Weighted cluster bounds for the depleted Kondo model on the square bilayer at n = 1

Spin-½ electrons move on an infinite two-dimensional lattice with sites A, B, C and D in each cell. Each site i of kind A or D also has a localized spin ½, labelled i′. Each cell's bonds, with the far end's cell offset in brackets, are of two types:
  α: A–C, B–D, C–A(1,0), D–B(1,0), C–A(0,1), D–B(0,1), C–A(1,1), D–B(1,1), with t = 1
  β (between the layers): A–B, C–D, with t = 0.7
Each site has five bonds.

  H = −Σ_bonds t T_ij + Σ_sites J_K S_i·S_i′,

with T_ij = Σ_σ (c†_iσ c_jσ + h.c.) and S_i the spin at i. Here J_K = 3 on A and D; J_K = 0 on B and C. There is n = 1 electron per site, and e is the ground-state energy per site. How well do clusters of 2 to 6 sites, and stars, bound e from below?

Bounds are rounded outwards (lower ones down, upper ones up), and levels are rounded down unless marked “about”. Unless stated otherwise, gaps and percentages come from the printed numbers.

Single bonds. Sharing each site's terms equally among its bonds writes H as a sum of two-site operators h.
  α, 8 per cell (1 = A, 2 = C): h = −T_12 + 0.6 S_1·S_1′. With N = 0 to 4 electrons the lowest levels are 0, −1.25, −2.0198, −1.25 and 0.
  β, 2 per cell (1 = A, 2 = B): h = −0.7 T_12 + 0.6 S_1·S_1′. The levels are 0, −0.225 − 0.025√865 ≥ −0.9603, −1.4302, −0.225 − 0.025√865 ≥ −0.9603 and 0.
The minima add, so e ≥ [8 × (−2.0198) + 2 × (−1.4302)]/4 = −4.7547.

Stars. Give each site its own terms and half of each of its bonds. Its neighbours then enter through a single orbital 2, with hopping ½√(Σt²).
  A and D: Σt² = 4 × 1² + 0.7², so h = −√1.1225 T_12 + 3 S_1·S_1′, with lowest levels 0, −2.6704, −2.8402, −2.6704 and 0 for N = 0 to 4.
  B and C: Σt² = 4 × 1² + 0.7², so h = −√1.1225 T_12, with lowest levels 0, −0.05√449 ≥ −1.0595, −0.1√449 ≥ −2.1190, −0.05√449 ≥ −1.0595 and 0 for N = 0 to 4.
So e ≥ [2 × (−2.8402) + 2 × (−2.1190)]/4 = −2.4796.

Upper bounds come from trial states. Uncorrelated sites, filled at random so as to minimize just the on-site terms, have energy −1.125. A Fermi sea among frozen local spins (a net spin of 0.25 per site) gives e ≤ −1.8110. Separate strips holding 3/5 of the bonds, in matrix-product states of bond dimension 50, give e ≤ −1.6971. A gap is the distance from a lower bound to −1.8110, relative to the energy −1.125 + 1.8110 = 0.6860 gained over the uncorrelated sites.

Anderson's clusters. Averaging a ground state over the lattice's symmetries keeps its energy and gives equivalent terms equal means. The equivalent sites are A ~ D and B ~ C. So if a cluster operator h has the same total coefficient, for each type of term, as one cell of H, then 4e = ⟨h⟩, which is at least the lowest level λ of h over all sectors of particle number and Sᶻ. Particle–hole symmetry makes a chemical potential unnecessary. A cluster's means refer to the lowest state of h, or to a mixture if there are several. The table gives the lower bound on e when each total is shared equally, and when the shares are optimized. Sites are named by position, so B10 is site B of cell (1,0).
row | sites | shape | bonds | largest sector | equal weights | optimized | gap | seconds
(a) | A00 B00 C00 | path | 1α 1β | 18 | −4.1238 | −4.1238 | 337% | <0.1
(b) | A00 B00 C00 D00 | 4-ring | 2α 2β | 104 | −4.0660 | −4.0660 | 329% | <0.1
(c) | A00 C00 D00 A01 | star | 2α 1β | 173 | −3.5614 | −3.4345 | 237% | 0.1
(d) | C00 D00 A01 C01 A11 | 4-ring, one dangling site | 4α 1β | 650 | −2.9221 | −2.8978 | 158% | 0.4
(e) | A00 C00 D00 A01 A10 | star | 3α 1β | 1126 | −3.1404 | −3.1006 | 188% | 0.5
(f) | C00 D00 A01 B01 C01 A11 | two 4-rings | 5α 2β | 2136 | −2.8250 | −2.6682 | 125% | 5
(g) | A00 C00 D00 A01 A10 A11 | star | 4α 1β | 7592 | −2.9059 | −2.8953 | 158% | 12
At equal size, optimized (c) beats (b) despite having fewer bonds. No row reaches the star bound.

Number the sites as listed, from 1. Row (c) has bonds α 12 24, β 23. Its optimized weights round to
  h = −8(T_12 + T_24)/2 − 1.4 T_23 + 5.65(S_1·S_1′ + S_4·S_4′)/2 + 0.35 S_3·S_3′.
With 0, 1, 2, … electrons the lowest levels are about 0.00, −6.66, −12.02, −13.43, −13.738, −13.43, −12.02, −6.66, 0.00. The proved minimum gives e ≥ −13.7377/4 ≥ −3.4345.

Row (d) has bonds α 13 15 34 45, β 12. In its certificate, h is the sum over rows of the coefficient times the average of the operators.
operators | equal share | mean at equal shares (uncertified) | optimized coefficient, rounded
T_ij on α bonds, total −8:
  T_13, T_15 | 1/2 | 0.81 | −4.68
  T_34, T_45 | 1/2 | 1.10 | −3.32
S_i·S_i′ on A and D, total 6:
  S_2·S_2′ | 1/3 | −0.34 | 1.75
  S_3·S_3′, S_5·S_5′ | 2/3 | −0.35 | 4.25
The terms that leave no choice add −1.4 T_12.
The levels are about 0.00, −4.85, −8.74, −10.45, −11.36, −11.591, −11.36, −10.45, −8.74, −4.85, 0.00. The proved minimum gives e ≥ −11.5912/4 = −2.8978. Equal weights let ⟨T_34⟩ exceed ⟨T_13⟩ by 0.29, and the optimum brings both to about 0.96.

Reweighting (d) gains 0.0243, or 2.2% of its gap at equal weights. By the unrounded bounds of separate runs, reweighting only T_ij gives 92% of that gain and only S_i·S_i′ gives under 1%.

The gap 1.0868 of (d) splits among the terms of H by the difference of their uncertified means:
term | coefficient per site | mean in the bound | in the best trial state | part of the gap
T_ij on α bonds | −2 | 0.95858 | 0.74544 | 0.4263
T_ij on β bonds | −0.35 | 1.24606 | 0.55131 | 0.2432
S_i·S_i′ on A and D | 1.5 | −0.36300 | −0.08482 | 0.4173

Result: −2.4796 ≤ e ≤ −1.8110, a gap of 97%. The lower bound comes from the stars, as worked above.